Casimir inequalities for the spin-(1, ½, ½, 1) Heisenberg tetramerized chain

Each cell n ∈ ℤ has spins aₙ, bₙ, cₙ and dₙ of lengths 1, ½, ½ and 1 (ħ = 1), and

H = Σₙ [aₙ·bₙ + bₙ·cₙ + cₙ·dₙ + 2 dₙ·aₙ₊₁].

Bound the ground-state energy per cell, e, in exact rationals by adding angular momenta.

Bounds and percentage ranges are rounded outwards (lower ends down, upper ends up). The gap and percentages come from the printed bounds.

Averaged over n, let x = ⟨aₙ·bₙ + cₙ·dₙ⟩/2, y = ⟨bₙ·cₙ⟩ and z = ⟨dₙ·aₙ₊₁⟩, so that e = 2x + y + 2z. A block here is two groups of spins, with one coupling inside each and one between them. The pairs in a group of total length A add up to [A(A + 1) − Σs(s + 1)]/2, and groups of lengths A ≥ B have a scalar product in [−B(A + 1), AB]. A block's lowest level, averaged over its images under the lattice's symmetries, is a linear inequality on the means, and a linear program combines these.

Single bonds give x ≥ −1, y ≥ −3/4 and z ≥ −2, so e ≥ −2 − 3/4 − 4 = −27/4 = −6.75.

Blocks of three spins:
- d₁·(c₁ + a₂) ≥ −1×(3/2 + 1), so x + z ≥ −5/2 (the last optimum had −3).
Then e = 2(x + z) + y ≥ −5 − 3/4 = −23/4 = −5.75. An optimal point is x = −1/2, y = −3/4, z = −2. Such blocks of four, five or six gain nothing in x, y and z alone.

All two-group blocks of up to six among seven consecutive spins (ordered a₁, b₁, c₁, d₁, a₂, …), with 15 unknowns, stay at −23/4.

From above, take products of blocks in which two groups at full length are coupled to their least total spin. The projection theorem gives the moments, and a bond between blocks has their product. Periods of 1 and 2 cells were searched.
- Single spins, repeated every cell: point a₁, c₁ up and b₁, d₁ down. Then x = −1/2, y = −1/4 and z = −1, so e ≤ −13/4 = −3.25.
- Pairs, repeated every cell: couple b₁ with c₁ to a singlet, so that ⟨b₁·c₁⟩ = −3/4; couple d₁ with a₂ to a singlet, so that ⟨d₁·a₂⟩ = −2. Then x = 0, y = −3/4 and z = −2, so e ≤ −19/4 = −4.75.
- Up to five spins, repeated every cell: couple c₁ + a₂ (spin 3/2) with d₁ + b₂ (spin 3/2) to a singlet, so that, for example, ⟨c₁·b₂⟩ = −5/12, ⟨d₁·a₂⟩ = −5/3 and ⟨c₁·d₁⟩ = −5/6. Then x = −5/6, y = 0 and z = −5/3, so e ≤ −5.

Numerically, locally translation-invariant density matrices on 9 spins certify e ≥ −5.203 (0.9 s for the best cluster tried), and a matrix-product state of bond dimension 32 certifies e ≤ −5.166 (1 s). The gap between the rational bounds −23/4 and −5 is 0.750, about 15% of |e| ≈ 5.166. By the numerical bounds, the rational lower bound's own error is 72 to 78% of that gap.

The matrix-product state has x = −0.503, y = −0.521 and z = −1.820 (uncertified). Its excess over −23/4 is the sum of each inequality's slack times its multiplier:

inequality | slack | multiplier | product
x + z ≥ −5/2 | 0.177 | 2 | 0.354
y ≥ −3/4 | 0.229 | 1 | 0.229

These products, from the rounded means, add up to 0.583.

With coupling J on the z bonds, e = 2x + y + Jz. Other blocks then matter too:
- b₁·(a₁ + c₁) ≥ −½×(3/2 + 1), so x + y ≥ −5/4.

J | optimal x, y, z | e ≥
0 to 1 | −1, −1/4, −3/2 | −9/4 − (3/2)J
1 to 4 | −1/2, −3/4, −2 | −7/4 − 2J